Model of an ion on a combination sideband and a blue sideband: third level of a sector

A doublet (σz = ±1, σ₊ = σ₋† = |↑⟩⟨↓|) couples to untruncated oscillators a and b. In units of a's quantum,
H = a†a + b†b + σz + 0.1(abσ₊ + a†b†σ₋) + 1.5(a†σ₊ + aσ₋).
Enclose the third-lowest eigenvalue E among the states that H connects to |0,0,↓⟩ (no quanta in a, none in b).

Bounds are rounded outwards (lower ones down, upper ones up). Gaps come from the printed numbers.

abσ₊ annihilates |0,0,↓⟩, and a†σ₊ and a†b†σ₋ alternately generate |0,0,↓⟩, |1,0,↑⟩, |2,1,↓⟩, |3,1,↑⟩, |4,2,↓⟩, …. In this chain d(n) = ⟨n|H|n⟩ and β(n) = ⟨n−1|H|n⟩², counting sites from 0.
|2j,j,↓⟩: d(2j) = 2j + j − 1 = 3j − 1, β(2j) = 0.01j(2j).
|2j+1,j,↑⟩: d(2j+1) = (2j+1) + j + 1 = 3j + 2, β(2j+1) = 2.25(2j+1).
Thus d = −1, 2, 2, 5, 5, 8, 8, 11, … and β = 0, 2.25, 0.02, 6.75, 0.08, 11.25, 0.18, 15.75, ….

For any weight q > 0, a link can lower the energy by at most qψ(n)² + (β/q)ψ(n−1)², by a completed square. So H ≥ diag R, with R(n) = d(n) − q(n) − β(n+1)/q(n+1) and q(0) = 0. For the tail, q(2j) = 0.5(2j) and q(2j+1) = 2j+1 give
R(2j) = 3j − 1 − 0.5(2j) − 2.25 = 2j − 3.25,
R(2j+1) = 3j + 2 − (2j+1) − 0.02(j+1) = 0.98j + 0.98.
Beyond site 5, R(n) ≥ R(6) = 2.75 ≥ x = 2.625, so there the pivots of H − x, eliminated inwards by p(n) = d(n) − x − β(n+1)/p(n+1), are at least q(n). From q(6) = 3, rounding down:
p(5): 5.375 − 0.18/3 → 5.315
p(4): 2.375 − 11.25/5.315 → 0.258
p(3): 2.375 − 0.08/0.258 → 2.064
p(2): −0.625 − 6.75/2.064 → −3.896
p(1): −0.625 + 0.02/3.896 → −0.62
p(0): −3.625 + 2.25/0.62 → 0.004
With two negative pivots, Sylvester's law of inertia allows at most two levels below x, so E ≥ 2.625.

Cutting the chain after site 5 can only raise each level (Ritz). At x = 2.627, rounding up:
p(5): 5.373 → 5.373
p(4): 2.373 − 11.25/5.373 → 0.28
p(3): 2.373 − 0.08/0.28 → 2.088
p(2): −0.627 − 6.75/2.088 → −3.859
p(1): −0.627 + 0.02/3.859 → −0.621
p(0): −3.627 + 2.25/0.621 → −0.003
Three are negative, so E < 2.627.

Likewise, with more digits and enough sites to converge, for levels 1 to 4:
level | uncoupled | lower | upper
1 | −1 | −1.6225 | −1.6224
2 | 2 | 0.4883 | 0.4884
3 | 2 | 2.6257 | 2.6258
4 | 5 | 2.8045 | 2.8046
Levels 3 and 4 stay at least 0.178 apart.

Levels 2 to 4 have the mean spacing D ≈ 1.16. Each row is a separate certificate, whose pivots keep more digits than the worked ones.
last site kept | lower (pivots) | upper (chain cut there) | gap/D | time
2 | 0.75 (tail) | 2.65 | 1.6 | 3 ms
3 | 0.75 (tail) | 2.63 | 1.6 | 3 ms
4 | 2.6251 | 2.6262 | 9.5e-4 | 6 ms
5 | 2.625701 | 2.625749 | 4.1e-5 | 4 ms
7 | 2.62570868 | 2.62570891 | 2.0e-7 | 4 ms
8 | 2.625708764 | 2.625708804 | 3.4e-8 | 4 ms
(tail): set by the least R further out.

The uncertified eigenvector's largest weights are 85% on |1,0,↑⟩ and 15% on |0,0,↓⟩, with ⟨a†a⟩ ≈ 0.869, ⟨b†b⟩ ≈ 0.00876 and ⟨σz⟩ ≈ 0.703.